Raising a lower bound with T1 and T2 operators, a few at a time: 8 electrons in 7 orbitals of vinyl fluoride with its C1–C2 bond stretched to 2.90 Å

Vinyl fluoride (C₂H₃F, SMILES C=CF, with its heavy atoms numbered from the left), with its C1–C2 bond stretched from 1.31 to 2.90 Å. It lies in the xy plane. Bond lengths in Å: C2–H6 1.08. We keep 8 electrons in 7 delocalized RHF/cc-pVDZ orbitals, named by their main parts, and freeze the other 16. Filled in the mean field: 1 = sp(C2) + σ(C2–H6), 2 = pz(F), 3 = sp(C2) − σ(C2–H6), 4 = pz(C1). Empty: 5 = pz(C2), 6 = p(C1), 7 = σ*(C2–H6).

Let a_p and b_p remove an up and a down electron from orbital p, and E_pq = a_p†a_q + b_p†b_q. Then H = Σ h_pq E_pq + ½ Σ (pq|rs) (E_pq E_rs − δ_qr E_ps) is defined by these rounded integrals, with h_pq = h_qp and (pq|rs) = (qp|rs) = (rs|pq). Any others are set to zero. That can drop small repulsion integrals. With that and the rounding, this H is only a model of the active space. Energies are in millihartree.
h11 = −3354, h22 = −3064, h33 = −2982, h44 = −1826, h55 = −2943, h66 = −2026, h77 = −2351, h13 = −27, h16 = 61, h17 = −305, h24 = 4, h25 = −63, h36 = 146, h37 = 146, h45 = −71, h67 = 12
(11|11) = 680, (11|22) = 307, (11|33) = 483, (11|44) = 163, (11|55) = 515, (11|66) = 198, (11|77) = 617, (22|22) = 822, (22|33) = 321, (22|44) = 140, (22|55) = 410, (22|66) = 161, (22|77) = 313, (33|33) = 571, (33|44) = 207, (33|55) = 508, (33|66) = 258, (33|77) = 461, (44|44) = 525, (44|55) = 176, (44|66) = 504, (44|77) = 156, (55|55) = 590, (55|66) = 213, (55|77) = 480, (66|66) = 617, (66|77) = 189, (77|77) = 626
(12|12) = 4, (13|13) = 76, (15|15) = 67, (16|16) = 5, (17|17) = 123, (23|23) = 3, (25|25) = 65, (27|27) = 2, (34|34) = 2, (35|35) = 46, (36|36) = 26, (37|37) = 60, (45|45) = 4, (46|46) = 30, (56|56) = 4, (57|57) = 28, (67|67) = 7
(11|13) = −63, (11|16) = −11, (11|17) = 52, (11|24) = 2, (11|25) = 55, (11|36) = −62, (11|37) = 21, (11|45) = 20, (11|67) = −31, (22|13) = −2, (22|16) = −7, (22|17) = 42, (22|24) = −13, (22|25) = −140, (22|36) = −32, (22|37) = −38, (22|45) = 17, (33|13) = 52, (33|16) = −24, (33|17) = 61, (33|24) = 2, (33|25) = 51, (33|36) = −65, (33|37) = −58, (33|45) = 19, (33|67) = −4, (44|13) = 22, (44|16) = 4, (44|17) = 10, (44|24) = 2, (44|25) = 9, (44|36) = 49, (44|37) = −10, (44|45) = −28, (44|67) = 26, (55|13) = 27, (55|16) = −25, (55|17) = 107, (55|25) = 48, (55|36) = −64, (55|37) = −48, (55|45) = 24, (55|67) = −10, (66|13) = 31, (66|16) = 4, (66|17) = 16, (66|24) = 3, (66|25) = 13, (66|36) = 59, (66|37) = −14, (66|45) = −24, (66|67) = 33, (77|13) = −71, (77|16) = −4, (77|17) = 11, (77|25) = 45, (77|36) = −59, (77|37) = 24, (77|45) = 18, (77|67) = −30
(12|15) = 16, (12|23) = 2, (12|27) = 2, (12|35) = 7, (12|56) = −2, (12|57) = 8, (13|16) = −15, (13|17) = 34, (13|25) = 6, (13|36) = −5, (13|37) = −30, (13|67) = 9, (14|15) = 4, (14|35) = 2, (14|57) = 2, (15|23) = 7, (15|26) = −2, (15|27) = 8, (15|34) = 3, (15|35) = 33, (15|56) = −11, (15|57) = 35, (16|17) = −16, (16|25) = −4, (16|36) = 6, (16|37) = 7, (16|45) = −2, (17|25) = 17, (17|36) = −10, (17|37) = −55, (17|45) = 5, (17|67) = 6, (23|35) = 11, (23|56) = −3, (24|25) = 5, (25|36) = −9, (25|37) = −4, (25|45) = 2, (25|67) = −2, (26|35) = −2, (27|57) = 6, (34|35) = 4, (34|46) = 5, (35|56) = −12, (35|57) = 8, (36|37) = 7, (36|45) = −7, (36|67) = 7, (37|45) = −2, (37|67) = −12, (45|67) = −3, (46|47) = 2, (46|56) = −2, (56|57) = −5

E₀ is the lowest energy of this finite-basis H for 8 electrons with total spin 0. ⟨H⟩ is linear in the moments γ_pq = ⟨E_pq⟩ and Γ(pq|rs) = ⟨E_pq E_rs⟩ − δ_qr γ_ps, the spin-free one- and two-electron reduced density matrices (RDMs). As H is real, we can take the state to be real, with γ_pq = γ_qp and Γ(pq|rs) = Γ(rs|pq) = Γ(qp|sr). Minimizing ⟨H⟩ over all values of the moments that meet a chosen set of necessary conditions is a semidefinite program, and gives a lower bound (the variational 2-RDM method, or bootstrap).

Our operators are the excitations E_pq, the triplet excitations M_pq = √6 b_p†a_q, the singlet pairs S_pq = b_q a_p + b_p a_q, the triplet pairs T_pq = √6 a_q a_p, the hole pairs S† and T†, and c_p = √2 a_p and c†. The square roots only clear fractions. Averaging a state over all directions of its spin leaves γ and Γ unchanged, so we always do so, for trial states too. Then γ and Γ determine the averages of our operators' products, through ⟨a_p†a_q⟩ = γ_pq/2, ⟨a_p†b_r†b_s a_q⟩ = [2Γ(pq|rs) + Γ(ps|rq)]/6 and ⟨a_p†a_r†a_s a_q⟩ = [Γ(pq|rs) − Γ(ps|rq)]/6, and the same with a and b exchanged.

The N-representability conditions that we impose are:
- Sum rules, two for the number of electrons and one for the total spin: Σ γ_pp = 8, Σ_r Γ(pq|rr) = 7γ_pq and Σ_r Γ(pr|rq) = −2γ_pq.
- The square O†O has ⟨O†O⟩ ≥ 0 for every real combination O of the operators in a chosen basis, so that their moment matrix ⟨A†B⟩ is positive semidefinite. It has a block for each type of operator, and the constant 1 counts as type E. Complete blocks give the P (S, T), Q (S†, T†) and G (E, M) conditions.

For a cubic operator O, the three-body terms cancel in the anticommutator {O†, O} = O†O + OO†, which we take as its square. So ⟨{O†, O}⟩ ≥ 0 is one more condition on the same moments (Erdahl). Cubic operators in the basis get blocks of their own, with entries ⟨{A†, B}⟩. The blocks Ec and Ma hold the products E_pq c_r (spin 1/2) and M_pq a_r (spin 3/2), and if complete they give the T2 condition. Sc and Ta hold S_pq c_r (spin 1/2) and T_pq a_r (spin 3/2), and give T1. Not all are independent, as S_pq c_r + S_qr c_p + S_rp c_q = 0. As in the T2′ condition, block Ec can also take linear operators L′ and L″, through ⟨(O + L′)†(O + L′) + (O + L″)(O + L″)†⟩ ≥ 0. We still write this as ⟨{O†, O}⟩, counting L′ and L″ among O's terms and marking them, as in c1′ and c1″.

This H is small enough to diagonalize, so we do that first. To make a trial state, we take the main kets of the exact lowest state, and optimize and round their amplitudes. This trial state, which we don't normalize, gives an upper bound. In its kets, pq creates the singlet pair a_p†b_q† + a_q†b_p†, and pp creates a_p†b_p†.
ψ = 500|11 22 36 45⟩ + 345|11 22 33 45⟩ + 221|11 22 35 46⟩ + 208|11 22 33 44⟩ + 80|11 22 36 44⟩ − 57|14 22 33 56⟩ − 48|11 22 45 66⟩ − 36|22 36 45 77⟩ − 27|11 22 33 55⟩ + 25|11 22 37 45⟩ − 24|15 22 33 46⟩ − 23|11 22 33 66⟩ − 22|22 33 45 77⟩ − 21|11 22 36 55⟩ − 21|16 22 45 77⟩ + 17|22 33 45 67⟩ − 16|22 35 46 77⟩ − 14|11 22 44 66⟩ + 14|11 22 55 66⟩ + 13|14 22 33 57⟩ − 13|22 33 44 77⟩ + 12|16 22 35 47⟩ + 11|11 24 33 55⟩ + 10|11 22 35 47⟩ − 10|13 22 45 77⟩ + 10|14 22 36 57⟩ − 10|15 22 46 77⟩ − 8|11 22 44 55⟩ − 8|11 22 45 77⟩ + 8|16 22 33 44⟩ − 8|22 33 44 55⟩ − 8|22 33 45 66⟩ − 7|11 22 44 77⟩ − 7|11 26 34 55⟩ − 7|13 22 44 77⟩ − 6|11 22 45 67⟩ − 6|11 24 55 66⟩ − 6|11 33 44 55⟩ + 6|13 22 44 55⟩ + 6|13 22 45 66⟩ + 6|22 33 46 57⟩ − 6|22 36 44 77⟩ + 5|11 25 36 44⟩ − 5|15 22 34 66⟩ − 5|17 22 33 45⟩ + 5|17 22 45 66⟩ + 4|11 22 37 44⟩ − 4|16 22 33 55⟩ − 4|17 22 36 45⟩ + 4|22 33 44 67⟩ + 4|22 45 66 77⟩ − 3|11 22 44 67⟩ + 3|11 26 35 44⟩ − 3|12 36 47 55⟩ − 3|16 22 44 77⟩ + 3|22 34 57 66⟩ + 2|12 33 44 57⟩ − 2|12 33 47 55⟩ + 2|13 22 44 66⟩ − 2|15 22 37 46⟩ − 2|16 22 37 44⟩ − 2|17 26 34 55⟩ + |13 27 46 55⟩
Its energy is U ≈ −13625.632. The orbitals hold 1.97, 2.00, 1.27, 1.05, 0.95, 0.74 and 0.02 electrons. By the gap we mean U minus the lower bound, and by a gain or loss a rise or fall of the lower bound. We also use E₀ to judge our progress and decide when to stop.

We start with every linear and quadratic operator in the basis. The bound is then −13639.50.

At each step we look for single operators or small groups that would rule out the current minimizer, and shortlist them, mainly by cheap estimates that use ψ. We try each candidate by solving again, and keep the one that raises the bound most per operator. Those that we show or work through are picked afterwards: the winner, and a sample that favours large gains and violations. Choices are made before rounding, and ties or very near ties are broken arbitrarily. Gains, losses and computed bounds follow from the rounded gaps, so a very small gain or loss shows as zero. Moments, matrix entries, weights and other diagnostics are each rounded from unrounded values, so they can disagree in the last digits, or show as zero when small. Numbers are computed in floating point unless they are called proved. Proved bounds are rounded outwards, and the windows between them come from the printed numbers. By the minimizer we mean the optimal moments, taken near their analytic centre if they aren't unique.

The dual solution is a certificate: it writes ⟨H⟩ as the bound plus nonnegative terms, such as weighted squares. A term's slack is its value in ψ, so the slacks add up to the gap and show where the bound, or ψ, falls short. In a tight certificate, an operator's square can therefore have a large weight only if the operator nearly annihilates ψ. A certificate's split into squares isn't unique, so squares that we quote in different places can come from different splits. If a square averages to −v at the minimizer, forcing it up to zero should raise the bound by about kv²/2, where k is its stiffness. A new operator often gains more than that, since it allows other squares too. One extra solve gives the stiffness of every square: 1/k = gᵀ(∇²Φ)⁻¹g, where g is the gradient of that average with respect to the independent moments, and Φ = −μ Σ log det is the interior-point solver's barrier, summed over the blocks and scalar inequalities, at the central path's point with μ = gap/200.

Step 1. The gap is 13.87. We try 20 candidates, and show 8.
Slack in each block or other part of the certificate, leaving out any that rounds to zero: E 5.4, M 3.4, S 1.5, S† 2.6, T 0.3, T† 0.7.
(a) The minimizer has γ55 = 0.83 (0.95 in ψ) and Γ(46|64) = −0.53 (−0.73 in ψ; coefficient 30 in ⟨H⟩, counting every term with this moment). For A = M54a6 and B = M55a6,
⟨{A†, A}⟩ = 3γ55 − 2Γ(44|55) + Γ(44|66) − Γ(45|54) − Γ(46|64) − 2Γ(55|66) − Γ(56|65) = −0.10
⟨{A†, B}⟩ = −3Γ(45|55) + Γ(45|66) − Γ(46|65) = 0.33, ⟨{B†, B}⟩ = 3γ55 − 3Γ(55|55) − Γ(55|66) − 2Γ(56|65) = 1.77
So O = A − 0.2B has ⟨{O†, O}⟩ = −0.16, against 0.029 in ψ.
Adding M54a6 and M55a6 would give the enlarged matrix the lowest eigenvalue −0.16, whose eigenvector's square has stiffness 190, which suggests a gain of 2.4. They gain 2.31, and separately they gain 0.80 and 0.00.
(b) The minimizer has Γ(33|44) = 1.70 (1.36 in ψ). For A = M43a5,
⟨{A†, A}⟩ = 3γ44 − 2Γ(33|44) + Γ(33|55) − Γ(34|43) − Γ(35|53) − 2Γ(44|55) − Γ(45|54) = −0.07
So O = A has ⟨{O†, O}⟩ = −0.070, against 0.054 in ψ.
Adding M43a5 would give eigenvalue −0.075 and stiffness 89, so we expect 0.25. It gains 0.24.
(c) The minimizer has Γ(33|44) = 1.70 (1.36 in ψ). For A = E34c4, B = E64c4 and C = E35c4,
⟨{A†, A}⟩ = γ33 − Γ(33|44) + Γ(44|44) = −0.04
⟨{A†, B}⟩ = γ36 − Γ(36|44) = −0.15, ⟨{B†, B}⟩ = γ66 + Γ(44|44) − Γ(44|66) = 0.33
⟨{A†, C}⟩ = Γ(34|53) + Γ(44|45) = 0.11, ⟨{B†, C}⟩ = Γ(35|46) = −0.05, ⟨{C†, C}⟩ = 2γ33 − Γ(33|44) + 2Γ(35|53) + Γ(44|55) = 0.31
So O = A + 0.3B − 0.2C has ⟨{O†, O}⟩ = −0.13, against 0.006 in ψ.
Adding E34c4, E35c4 and E64c4 would give eigenvalue −0.11 and stiffness 330, so we expect 2.0. They gain 1.56, and separately they gain 0.40, 0.00 and 0.00.
Gains from other candidates: E34c4 and E35c4 → 0.99; M53a4 and M54a6 → 1.58; M54a6 → 0.80; S44c6 → 0.59; S45c3 and S55c3 → 1.35.
We keep M54a6 and M55a6. To see why M54a6 and M55a6 go together, note that M54a6|11 22 36 44⟩ = M55a6|11 22 36 45⟩. These kets have amplitudes 80 and 500 in ψ, so they cancel in M54a6 − 0.16 M55a6. Its square averages to 0.024 in ψ, against 0.052 for M54a6 alone. The new certificate has M55a6 in the square of M54a6 − 0.15 M55a6, with weight 31, and its cross terms with M55a6 supply 27 of the coefficient 48 of Γ(45|55) in ⟨H⟩.

Step 2. The gap is 11.56. We try 31 candidates, and show 6.
Gains from some candidates: M33a4 and M54a5 → 0.75; M33a4 and M64a6 → 0.85; M33a6 → 0.19; M53a4 → 0.33; M55a7 → 0.09; S35c6 and S56c3 → 0.65.
A larger group can help where its members can't. So when progress is slow, we may also add many of a block's operators at once, and repeatedly drop those that the certificate needs least. Of the groups along the way that are small enough for one step (never over 14) and keep over 15% of the gain that the pruning starts with, we take the one that gains most per operator. Blocks that are hardly violated or lack fewer than four operators are left out. A dash means that the operators added gain too little to be worth pruning, or that pruning left no such group. In blocks Ec, Ma and Sc the pruning starts from only 64 of the missing operators.
block | lowest eigenvalue if complete | missing operators | gain from all | group left by pruning | its gain | per operator
Ec | −0.27 | 357 | 10.51 | E36c3, E44c3, E44c6, E53c5, E55c3, E55c6, E56c4, E56c5, E63c6, E64c4, E66c3, c3′, c6′ | 2.53 | 0.19
Ma | −0.24 | 145 | 7.13 | M54a5, M64a6, M74a7 | 1.01 | 0.34
Sc | −0.27 | 147 | 8.82 | S34c5, S35c4, S44c3, S44c6, S66c3 | 2.33 | 0.47
Ta | −0.034 | 35 | 0.50 | – | – | –
We keep S34c5, S35c4, S44c3, S44c6 and S66c3.

Step 3. The gap is 9.23. We try 31 candidates, and show 6.
Slack by part: E 2.8, M 1.9, S 1.0, S† 1.8, T 0.2, Ma 0.2, Sc 1.3.
Terms with most slack, taking at most one from each block: the square of S35c4 + 0.32 S44c3 + 0.26 S44c6 − 0.2 S34c5 + … with weight 12 has 1.0; the square of M17 − 0.29 M37 − 0.19 M77 + 0.18 M13 + … with weight 110 has 0.9; the square of E17 − 0.7 E37 − 0.55 E66 + 1.46 + … with weight 148 has 0.8.
Gains from some candidates: M33a6, M53a5 and M64a5 → 0.42; M64a5 → 0.05; S45c6 → 0.42; S46c5 → 0.21; S56c4 → 0.37; T13a7 → 0.04.
We again add many operators at once and prune them. In blocks Ec, Ma and Sc the pruning starts from only 64 of the missing operators.
block | lowest eigenvalue if complete | missing operators | gain from all | group left by pruning | its gain | per operator
Ec | −0.28 | 357 | 8.19 | E36c3, E43c4, E44c3, E44c6, E46c4, E53c5, E54c6, E55c3, E55c6, E66c3, c3′, c3″, c6″ | 0.48 | 0.037
Ma | −0.26 | 145 | 4.80 | M14a7, M33a4, M33a5, M34a6, M35a6, M45a6, M54a5, M63a5, M64a5, M65a6, M71a4 | 0.91 | 0.083
Sc | −0.32 | 142 | 6.49 | S33c7, S55c6, S66c7 | 0.46 | 0.15
Ta | −0.023 | 35 | 0.29 | – | – | –
We keep S45c6, which takes three electrons from pz(C1), pz(C2) and p(C1).

Step 4. The gap is 8.81. We try 48 candidates, and show 7.
Gains from some candidates: M34a5 → 0.05; M45a6 → 0.05; S44c1 → 0.11; S47c5 → 0.04; S66c7 → 0.12; S66c1 → 0.12; T13a7 → 0.03.
We again add many operators at once and prune them. In blocks Ec, Ma and Sc the pruning starts from only 64 of the missing operators.
block | lowest eigenvalue if complete | missing operators | gain from all | group left by pruning | its gain | per operator
Ec | −0.090 | 357 | 7.77 | E16c1, E36c3, E43c4, E44c3, E46c4, E53c5, E54c6, E55c3, E66c3, c3′, c3″ | 0.32 | 0.029
Ma | −0.11 | 145 | 4.38 | M11a7, M13a7, M36a7, M44a6, M45a6, M51a5, M53a4, M63a6, M64a5, M76a7 | 0.88 | 0.088
Sc | −0.12 | 141 | 6.07 | S11c6, S11c7, S15c4, S33c6, S33c7, S55c1, S55c3, S55c7, S66c7 | 1.08 | 0.12
Ta | −0.020 | 35 | 0.35 | T13a7, T14a6, T14a7, T15a7, T34a6, T34a7 | 0.13 | 0.022
We keep S66c7, which takes three electrons from p(C1) and σ*(C2–H6).

Step 5. The gap is 8.69. We try 48 candidates, and show 11.
(a) The minimizer has γ33 = 1.33 (1.27 in ψ) and Γ(44|66) = 0.69 (0.75 in ψ). For A = S66c3, B = S44c6 and C = S66c1,
⟨{A†, A}⟩ = 8 − 4γ33 − 8γ66 + 4Γ(33|66) + 4Γ(66|66) = 0.045
⟨{A†, B}⟩ = −4Γ(34|64) = −0.043, ⟨{B†, B}⟩ = 8 − 8γ44 − 4γ66 + 4Γ(44|44) + 4Γ(44|66) = 0.061
⟨{A†, C}⟩ = −4γ13 + 4Γ(13|66) = −0.060, ⟨{B†, C}⟩ = −4Γ(14|64) = −0.045, ⟨{C†, C}⟩ = 8 − 4γ11 − 8γ66 + 4Γ(11|66) + 4Γ(66|66) = 0.16
So O = A + 0.8B + 0.5C has ⟨{O†, O}⟩ = −0.041, against 0.027 in ψ.
Adding S66c1 would give eigenvalue −0.027 and stiffness 98, so we expect 0.04. It gains 0.07.
(b) The minimizer has γ33 = 1.33 (1.27 in ψ). For A = S33c7 and B = S66c7,
⟨{A†, A}⟩ = 8 − 8γ33 − 4γ77 + 4Γ(33|33) + 4Γ(33|77) = 0.008
⟨{A†, B}⟩ = 4Γ(36|36) = −0.29, ⟨{B†, B}⟩ = 8 − 8γ66 − 4γ77 + 4Γ(66|66) + 4Γ(66|77) = 2.37
So O = A + 0.1B has ⟨{O†, O}⟩ = −0.026, against 0.021 in ψ.
Adding S33c7 would give eigenvalue −0.036 and stiffness 250, so we expect 0.16. It gains 0.18.
Gains from other candidates: M33a6, M45a6 and M53a4 → 0.11; M45a6 → 0.05; M75a7 → 0.02; S14c5 → 0.04; S36c7 → 0.02; S45c1 → 0.08; S47c5 → 0.04; T13a7 → 0.02; T14a6, T34a6 and T35a6 → 0.04.
We keep S33c7, which takes three electrons from sp(C2) − σ(C2–H6) and σ*(C2–H6). Note that (S33c7)†|11 22 45 66⟩ = (S66c7)†|11 22 33 45⟩. These kets have amplitudes −48 and 345 in ψ, so they cancel in the adjoint of S33c7 + 0.14 S66c7. Its square averages to 0.019 in ψ, against 0.055 for S33c7 alone. The new certificate has S33c7 in the square of S33c7 + 0.13 S66c3 + 0.13 S66c7 − 0.07 S35c4 + …, with weight 9.2, and its cross terms with S33c7 supply 10 of the coefficient 26 of Γ(36|36) in ⟨H⟩.

Step 6. The gap is 8.51. We try 31 candidates, and show 12.
(a) The minimizer has γ33 = 1.32 (1.27 in ψ). For A = S37c1 and B = S33c7,
⟨{A†, A}⟩ = 4 − 2γ11 − 2γ33 − 2γ77 + Γ(11|33) + Γ(11|77) + 2Γ(33|77) + 2Γ(37|73) = −0.002
⟨{A†, B}⟩ = 2γ13 − 2Γ(13|33) + 2Γ(17|73) = −0.020, ⟨{B†, B}⟩ = 8 − 8γ33 − 4γ77 + 4Γ(33|33) + 4Γ(33|77) = 0.04
So O = A + 0.4B has ⟨{O†, O}⟩ = −0.012, against 0.010 in ψ.
Adding S37c1 would give eigenvalue −0.018 and stiffness 1600, so we expect 0.26. It gains 0.27.
(b) The minimizer has γ33 = 1.32 (1.27 in ψ). For A = S33c7, B = S66c7 and C = S36c1,
⟨{A†, A}⟩ = 8 − 8γ33 − 4γ77 + 4Γ(33|33) + 4Γ(33|77) = 0.0353
⟨{A†, B}⟩ = 4Γ(36|36) = −0.287, ⟨{B†, B}⟩ = 8 − 8γ66 − 4γ77 + 4Γ(66|66) + 4Γ(66|77) = 2.35
⟨{A†, C}⟩ = 2Γ(17|63) = −0.100, ⟨{B†, C}⟩ = 2Γ(17|36) = 0.05, ⟨{C†, C}⟩ = 4 − 2γ11 − 2γ33 − 2γ66 + Γ(11|33) + Γ(11|66) + 2Γ(33|66) + 2Γ(36|63) = 2.35
So O = A + 0.12B + 0.04C has ⟨{O†, O}⟩ = −0.0035, against 0.018 in ψ.
Adding S36c1 would give eigenvalue −0.0064 and stiffness 1300, so we expect 0.03. It gains 0.05.
(c) The minimizer has γ33 = 1.32 (1.27 in ψ). For A = T13a7 and B = T34a5,
⟨{A†, A}⟩ = 6 − 3γ11 − 3γ33 − 3γ77 + Γ(11|33) + Γ(11|77) − Γ(13|31) − Γ(17|71) + Γ(33|77) − Γ(37|73) = −0.0024
⟨{A†, B}⟩ = −Γ(14|75) + Γ(15|74) = 0.005, ⟨{B†, B}⟩ = 6 − 3γ33 − 3γ44 − 3γ55 + Γ(33|44) + Γ(33|55) − Γ(34|43) − Γ(35|53) + Γ(44|55) − Γ(45|54) = 0.014
So O = A − 0.3B has ⟨{O†, O}⟩ = −0.0041, against 0.0080 in ψ.
Adding T13a7 and T34a5 would give eigenvalue −0.0040 and stiffness 1300, so we expect 0.01. They gain 0.01.
Gains from other candidates: M34a5 → 0.03; M53a4 → 0.04; S11c7 → 0.05; S13c7 → 0.26; S16c3 → 0.04; S44c1 → 0.10; S55c1, S55c3 and S55c6 → 0.23; S66c1 → 0.05; S77c6 → 0.04.
We keep S37c1, which takes three electrons from sp(C2) + σ(C2–H6), sp(C2) − σ(C2–H6) and σ*(C2–H6). Since S37c1 takes an electron from the nearly empty σ*(C2–H6), and its adjoint puts an electron into the nearly full sp(C2) + σ(C2–H6), both nearly annihilate ψ, and its square averages to only 0.0083 there. The new certificate has S37c1 in the square of S37c1 + 0.89 S33c7 + 0.32 S35c4 + 0.14 S44c6 + …, with weight 12.

Step 7. The gap is 8.24. We try 48 candidates, and show 8.
(a) The minimizer has γ33 = 1.32 (1.27 in ψ). For A = S37c1, B = S33c7, C = S16c3 and D = S66c7,
⟨{A†, A}⟩ = 4 − 2γ11 − 2γ33 − 2γ77 + Γ(11|33) + Γ(11|77) + 2Γ(33|77) + 2Γ(37|73) = 0.0116
⟨{A†, B}⟩ = 2γ13 − 2Γ(13|33) + 2Γ(17|73) = −0.0156, ⟨{B†, B}⟩ = 8 − 8γ33 − 4γ77 + 4Γ(33|33) + 4Γ(33|77) = 0.045
⟨{A†, C}⟩ = γ67 − Γ(11|67) − Γ(16|71) − Γ(33|67) − Γ(36|73) = −0.081, ⟨{B†, C}⟩ = −2Γ(13|67) − 2Γ(17|63) = 0.016, ⟨{C†, C}⟩ = 4 − 2γ11 − 2γ33 − 2γ66 + Γ(11|33) + 2Γ(11|66) + 2Γ(16|61) + Γ(33|66) = 0.74
⟨{A†, D}⟩ = −2Γ(16|36) = 0.036, ⟨{B†, D}⟩ = 4Γ(36|36) = −0.278, ⟨{C†, D}⟩ = 2Γ(16|37) = −0.08, ⟨{D†, D}⟩ = 8 − 8γ66 − 4γ77 + 4Γ(66|66) + 4Γ(66|77) = 2.33
So O = A + 0.7B + 0.1C + 0.07D has ⟨{O†, O}⟩ = −0.0067, against 0.0082 in ψ.
Adding S16c3 would give eigenvalue −0.011 and stiffness 1100, so we expect 0.07. It gains 0.16.
(b) The minimizer has γ33 = 1.32 (1.27 in ψ) and Γ(46|64) = −0.65 (−0.73 in ψ; coefficient 30 in ⟨H⟩). For A = T34a6, B = T14a6 and C = T35a7,
⟨{A†, A}⟩ = 6 − 3γ33 − 3γ44 − 3γ66 + Γ(33|44) + Γ(33|66) − Γ(34|43) − Γ(36|63) + Γ(44|66) − Γ(46|64) = 0.013
⟨{A†, B}⟩ = −3γ13 + Γ(13|44) + Γ(13|66) − Γ(14|43) − Γ(16|63) = −0.154, ⟨{B†, B}⟩ = 6 − 3γ11 − 3γ44 − 3γ66 + Γ(11|44) + Γ(11|66) − Γ(14|41) − Γ(16|61) + Γ(44|66) − Γ(46|64) = 1.35
⟨{A†, C}⟩ = Γ(45|67) − Γ(47|65) = 0.091, ⟨{B†, C}⟩ = 0, ⟨{C†, C}⟩ = 6 − 3γ33 − 3γ55 − 3γ77 + Γ(33|55) + Γ(33|77) − Γ(35|53) − Γ(37|73) + Γ(55|77) − Γ(57|75) = 1.35
So O = A + 0.1B − 0.1C has ⟨{O†, O}⟩ = −0.0090, against 0.021 in ψ.
Adding T14a6, T34a6 and T35a7 would give eigenvalue −0.011 and stiffness 700, so we expect 0.04. They gain 0.06, though none of them helps alone.
Gains from other candidates: M34a5 → 0.06; S11c3 → 0.05; S15c4 → 0.13; S33c1 → 0.15; S44c1 → 0.08; S55c6 → 0.08.
We keep S16c3, which takes three electrons from sp(C2) + σ(C2–H6), sp(C2) − σ(C2–H6) and p(C1). Note that S37c1|11 22 37 45⟩ = −2 S16c3|11 22 36 45⟩ and S37c1|11 22 35 47⟩ = S16c3|11 22 36 45⟩. In ψ, |11 22 37 45⟩, |11 22 35 47⟩ and |11 22 36 45⟩ have amplitudes 25, 10 and 500, so they cancel in S37c1 + 0.08 S16c3. Its square averages to 0.0042 in ψ, against 0.0083 for S37c1 alone. The new certificate has S16c3 in the square of S37c1 + 0.61 S33c7 + 0.5 S66c3 + 0.11 S16c3 + …, with weight 14, and its cross terms with S16c3 supply 6.6 of the coefficient 8 of Γ(16|66) in ⟨H⟩.

Step 8. The gap is 8.08. We try 48 candidates, and show 5.
Gains from some candidates: M34a5 → 0.07; S15c4 → 0.12; S55c6 → 0.09; S56c4 → 0.02; T14a6, T15a7 and T35a7 → 0.05.
We again add many operators at once and prune them. In blocks Ec, Ma and Sc the pruning starts from only 64 of the missing operators.
block | lowest eigenvalue if complete | missing operators | gain from all | group left by pruning | its gain | per operator
Ec | −0.073 | 357 | 7.04 | E11c7, E17c1, E43c4, E44c6, E46c4, E51c5, E53c5, E54c6, E55c3, E66c3, c3′, c6″ | 0.19 | 0.016
Ma | −0.10 | 145 | 3.83 | M11a7, M13a7, M51a5, M73a7 | 0.49 | 0.12
Sc | −0.11 | 137 | 5.34 | S11c7, S13c7, S55c7, S77c1 | 0.70 | 0.18
Ta | −0.016 | 35 | 0.29 | – | – | –
We keep S11c7, S13c7, S55c7 and S77c1.

Step 9. The gap is 7.38. We try 48 candidates, and show 6.
Gains from some candidates: M34a5 → 0.06; M53a4 → 0.11; S33c6 → 0.06; S55c6 → 0.09; S57c4 → 0.15; T15a6, T15a7 and T35a7 → 0.16.
We again add many operators at once and prune them. In blocks Ec, Ma and Sc the pruning starts from only 64 of the missing operators.
block | lowest eigenvalue if complete | missing operators | gain from all | group left by pruning | its gain | per operator
Ec | −0.068 | 357 | 6.34 | – | – | –
Ma | −0.089 | 145 | 3.39 | M11a5, M14a7, M31a5, M33a5, M35a6, M45a6, M53a4, M54a5, M63a4, M63a5, M64a5, M64a6, M71a4, M75a7 | 0.78 | 0.056
Sc | −0.10 | 133 | 4.64 | S11c5, S15c7, S16c7, S33c1, S35c1, S44c1, S55c1, S55c3, S55c6, S56c1, S57c1, S67c5, S77c5 | 1.20 | 0.092
Ta | −0.019 | 35 | 0.30 | – | – | –
We keep S57c4, which takes three electrons from pz(C1), pz(C2) and σ*(C2–H6).

Step 10. The gap is 7.23. We try 48 candidates, and show 13.
(a) The minimizer has γ55 = 0.90 (0.95 in ψ) and Γ(46|64) = −0.65 (−0.73 in ψ; coefficient 30 in ⟨H⟩). For A = M54a6, B = M53a4 and C = M55a6,
⟨{A†, A}⟩ = 3γ55 − 2Γ(44|55) + Γ(44|66) − Γ(45|54) − Γ(46|64) − 2Γ(55|66) − Γ(56|65) = 0.028
⟨{A†, B}⟩ = Γ(34|46) + Γ(35|56) − Γ(36|44) + 2Γ(36|55) = −0.140, ⟨{B†, B}⟩ = 3γ55 + Γ(33|44) − 2Γ(33|55) − Γ(34|43) − Γ(35|53) − 2Γ(44|55) − Γ(45|54) = 0.53
⟨{A†, C}⟩ = −3Γ(45|55) + Γ(45|66) − Γ(46|65) = 0.215, ⟨{B†, C}⟩ = Γ(35|46) − Γ(36|45) = −0.46, ⟨{C†, C}⟩ = 3γ55 − 3Γ(55|55) − Γ(55|66) − 2Γ(56|65) = 1.64
So O = A + 0.2B − 0.1C has ⟨{O†, O}⟩ = −0.015, against 0.013 in ψ.
Adding M53a4 would give eigenvalue −0.015 and stiffness 670, so we expect 0.08. It gains 0.10.
(b) The minimizer has Γ(15|15) = −0.028 (−0.003 in ψ; coefficient 67 in ⟨H⟩) and γ77 = 0.024 (0.020 in ψ). For A = S11c7, B = S33c7, C = S55c7 and D = S11c6,
⟨{A†, A}⟩ = 8 − 8γ11 − 4γ77 + 4Γ(11|11) + 4Γ(11|77) = 0.0261
⟨{A†, B}⟩ = 4Γ(13|13) = 0.0143, ⟨{B†, B}⟩ = 8 − 8γ33 − 4γ77 + 4Γ(33|33) + 4Γ(33|77) = 0.051
⟨{A†, C}⟩ = 4Γ(15|15) = −0.1124, ⟨{B†, C}⟩ = 4Γ(35|35) = −0.010, ⟨{C†, C}⟩ = 8 − 8γ55 − 4γ77 + 4Γ(55|55) + 4Γ(55|77) = 0.81
⟨{A†, D}⟩ = −4γ67 + 4Γ(11|67) = 0.172, ⟨{B†, D}⟩ = 0, ⟨{C†, D}⟩ = 0, ⟨{D†, D}⟩ = 8 − 8γ11 − 4γ66 + 4Γ(11|11) + 4Γ(11|66) = 2.83
So O = A − 0.2B + 0.13C − 0.06D has ⟨{O†, O}⟩ = −0.0030, against 0.010 in ψ.
Adding S11c6 would give eigenvalue −0.0083 and stiffness 3300, so we expect 0.11. It gains 0.14.
Gains from other candidates: M33a4, M34a6 and M54a5 → 0.01; M33a4, M54a5 and M63a5 → 0.01; M34a5 → 0.06; S15c4 → 0.13; S16c7 → 0.07; S17c6 → 0.06; S33c6, S55c3 and S55c6 → 0.21; S45c1 → 0.11; S45c7 → 0.02; S55c6 → 0.10; T14a6 and T34a6 → 0.09.
We keep S11c6, which takes three electrons from sp(C2) + σ(C2–H6) and p(C1). Note that S11c7|11 22 37 45⟩ = S11c6|11 22 36 45⟩. These kets have amplitudes 25 and 500 in ψ, so they cancel in S11c7 − 0.05 S11c6. Its square averages to 0.0058 in ψ, against 0.014 for S11c7 alone.

In tables, O combines the new operators, and perhaps some already in the basis, so that its square has a negative average at the minimizer.

Steps 11 to 16, showing only what we keep:
step | gap | add | O | ⟨{O†, O}⟩ | in ψ | gain
11 | 7.09 | S15c4 | S35c4 + 0.7 S44c6 − 0.3 S34c5 + 0.1 S15c4 + 0.1 S45c6 | −0.0087 | 0.066 | 0.14
12 | 6.95 | S55c1 | S55c1 − 0.7 S35c4 + 0.2 S34c5 − 0.16 S45c6 − 0.1 S15c4 | −0.024 | 0.063 | 0.16
13 | 6.79 | S55c3, S55c6 | S55c3 + 0.7 S55c1 + 0.7 S66c3 + 0.6 S55c6 + 0.2 S45c6 | −0.076 | 0.034 | 0.23
14 | 6.56 | S16c7 | S16c7 − 0.7 S33c7 + 0.6 S13c7 | −0.021 | 0.017 | 0.15
15 | 6.41 | S33c1 | (no short one found with round coefficients and a sizeable violation) | – | – | 0.09
16 | 6.32 | S13c6 | S16c7 − 0.9 S33c7 + 0.3 S13c7 + 0.23 S13c6 + 0.08 S33c1 | −0.0048 | 0.015 | 0.12

With 25 operators added, the bound is −13631.83 and the gap is 6.20. We stop here, after trying two more steps and undoing them, because they gain little per operator. The first one's best candidate, S17c6, would gain only 0.08. Adding many operators at once and pruning them gives no better small group.

To judge what completing one block would gain, we can add up kv²/2 over the negative eigenvectors that it would have at the last minimizer:
block | lowest eigenvalue | Σ kv²/2 | gain
Ma | −0.081 | 1.6 | 2.63
Sc | −0.078 | 1.1 | 3.46
Ta | −0.019 | 0.17 | 0.16
Completing every cubic block would leave a gap of 0.944.

To see which of the first 15 choices still matter, we take each out of the final basis in turn:
operators | gain when added | loss if removed now
M54a6, M55a6 | 2.31 | 0.00
S34c5, S35c4, S44c3, S44c6, S66c3 | 2.33 | 3.43
S45c6 | 0.42 | 0.29
S66c7 | 0.12 | 0.08
S33c7 | 0.18 | 0.24
S37c1 | 0.27 | 0.43
S16c3 | 0.16 | 0.22
S11c7, S13c7, S55c7, S77c1 | 0.70 | 1.15
S57c4 | 0.15 | 0.18
S11c6 | 0.14 | 0.14
S15c4 | 0.14 | 0.20
S55c1 | 0.16 | 0.22
S55c3, S55c6 | 0.23 | 0.34
S16c7 | 0.15 | 0.18
S33c1 | 0.09 | 0.18

The sum-of-squares certificate for the conditions that we chose, rounded to rational numbers and verified in exact arithmetic, proves E₀ ≥ −13631.84. These are some of its main squares:
weight | operator | slack
171 | E66 + 0.91 E44 + 0.49 E36 − 0.75 + … | 0.4
36 | M77 − 0.46 M25 + 0.45 M55 + 0.44 M66 + … | 0.3
59 | S13c7 + 0.56 S37c1 − 0.54 S11c7 + 0.38 S77c1 + … | 0.3
24 | S11c7 − 0.53 S37c1 + 0.37 S55c3 − 0.36 S33c7 + … | 0.2
14 | S35c4 + 0.38 S37c1 + 0.3 S44c6 + 0.24 S44c3 + … | 0.8
12 | S44c6 − 0.38 S44c3 − 0.23 S16c7 − 0.13 S66c3 + … | 0.1
Note that S44c6|11 22 36 44⟩ = S44c3|11 22 33 44⟩. These kets have amplitudes 80 and 208 in ψ, so they cancel in S44c6 − 0.38 S44c3. Its square averages to 0.027 in ψ, against 0.059 for S44c6 alone.

With the trial state, we have proved −13631.84 ≤ E₀ ≤ −13625.63, a window of 6.21. Our earlier diagonalization gave E₀ ≈ −13625.91, so the lower bound is off by 5.93 and the upper by 0.28.